Bound states of a network with eight attractive vertices and two leads

The wires are AD, BC, HI, IJ of length 1; FH, GI, HJ of length 2; AB, BE, CF, CJ, DG, FG of length 3. Half-infinite leads start at D and I. A continuous ψ has the energy ∫ψ′² + Σαψ(vertex)², with α = −3/2 at J; α = −1 at B, C and H; α = −1/2 at A, E, F and I; α = 0 at D and G. Count the levels λ = −κ² below the continuum, and bound them.

Bounds on λ and κ are rounded outwards (lower ones down, upper ones up), and for the supersolution κ coth κℓ is rounded down and κ/sinh κℓ up. Percentages and factors come from the printed bounds, and are rounded up.

For given vertex values, named after the vertices, the least energy is approached with ψ linear on the wires and nearly constant on the leads:

5A²/6 + 2B²/3 + 2C²/3 + 4D²/3 − E²/6 + 2F²/3 + 7G²/6 + H² + 2I² + J²/3 − 2AB/3 − 2AD − 2BC − 2BE/3 − 2CF/3 − 2CJ/3 − 2DG/3 − 2FG/3 − FH − GI − 2HI − HJ − 2IJ
= −(1/6)(E + 2B)² + (5/6)(A − 2B/5 − 6D/5)² + (6/5)(B − 5C/6 − D/3)² − (1/6)(C + 2D + 2F + 2J)² + (2/3)(D + F − G/2 + J)² + (2/3)(F − 3H/4)² + (G − I/2 + J/3)² + (5/8)(H − 8I/5 − 4J/5)² + (3/20)(I − 98J/9)² − (485/27)J².

With three negative squares, there are exactly three negative levels.

Cutting every wire at its midpoint lowers all levels, and forcing ψ = 0 at a vertex's neighbours raises the lowest. Either way, each attractive vertex is left at the centre of a star, whose κ solves one equation.

vertex | cut star | pinned star
A | κ[tanh(κ/2) + tanh(3κ/2)] = 1/2, κ ≤ 0.538 | unbound: Σ1/ℓ = 4/3 ≥ 1/2
B, C | κ[tanh(κ/2) + 2 tanh(3κ/2)] = 1, κ ≤ 0.589 | unbound: Σ1/ℓ = 5/3 ≥ 1
E | κ[tanh(3κ/2)] = 1/2, κ ≤ 0.661 | κ[coth(3κ)] = 1/2, κ ≥ 0.429
F | κ[tanh(κ) + 2 tanh(3κ/2)] = 1/2, κ ≤ 0.369 | unbound: Σ1/ℓ = 7/6 ≥ 1/2
H | κ[tanh(κ/2) + 2 tanh(κ)] = 1, κ ≤ 0.67 | unbound: Σ1/ℓ = 2 ≥ 1
I | κ[1 + 2 tanh(κ/2) + tanh(κ)] = 1/2, κ ≤ 0.311 | unbound: Σ1/ℓ = 5/2 ≥ 1/2
J | κ[tanh(κ/2) + tanh(κ) + tanh(3κ/2)] = 3/2, κ ≤ 0.8 | unbound: Σ1/ℓ = 11/6 ≥ 3/2

So −0.640 ≤ λ₁ ≤ −0.184.

For given vertex values, the least energy plus κ²∫ψ² is a quadratic form. Its matrix Q has the diagonal α + κ×(leads) + Σκ coth κℓ and the off-diagonals −κ/sinh κℓ. At κ = 0.59, (κ coth κℓ, κ/sinh κℓ) is (1.113, 0.945) for ℓ = 1; (0.713, 0.401) for ℓ = 2; (0.625, 0.207) for ℓ = 3. Rounded down and applied to (8, 29, 28, 4, 50, 12, 6, 26, 21, 38), Q gives

A: 1.238×8 − 0.207×29 − 0.945×4 = 0.121
B: 1.363×29 − 0.207×(8 + 50) − 0.945×28 = 1.061
C: 1.363×28 − 0.945×29 − 0.207×(12 + 38) = 0.409
D: 2.328×4 − 0.945×8 − 0.207×6 = 0.51
E: 0.125×50 − 0.207×29 = 0.247
F: 1.463×12 − 0.207×(28 + 6) − 0.401×26 = 0.092
G: 1.963×6 − 0.207×(4 + 12) − 0.401×21 = 0.045
H: 1.539×26 − 0.401×(12 + 38) − 0.945×21 = 0.119
I: 3.029×21 − 0.401×6 − 0.945×(26 + 38) = 0.723
J: 0.951×38 − 0.207×28 − 0.401×26 − 0.945×21 = 0.071

Such a positive vector with no negative row (a supersolution) makes Q positive semidefinite, so λ₁ ≥ −0.3481. In general Q has one negative pivot for each level below −κ². Take the pivots from A to J.

At κ = 0.584 they are 1.23, 1.32, 0.673, 1.55, 0.052, 1.34, 1.88, 1.41, 2.28, 0.00056, and at 0.583 the negative one is J's −0.0089, so −0.3411 ≤ λ₁ ≤ −0.3398.
At κ = 0.524 they are 1.16, 1.19, 0.463, 1.32, −0.051, 1.37, 1.75, 1.30, 2.05, 0.0074, and at 0.523 the negative ones are E's −0.054 and J's −0.0034, so −0.2746 ≤ λ₂ ≤ −0.2735.
At κ = 0.214 they are 0.893, 0.662, −0.716, 0.699, −0.0083, 3.45, 1.49, 0.989, 1.23, 0.0069, and at 0.213 the negative ones are C's −0.72, E's −0.0091 and J's −0.026, so −0.04580 ≤ λ₃ ≤ −0.04536.

Against those upper bounds, κ² of the deepest cut stars overstates the binding energies by at most 89%, 65% and a factor of 9.7, and the supersolution, with κ set just above the numerical ground state's, overstates the first by at most 2.5%.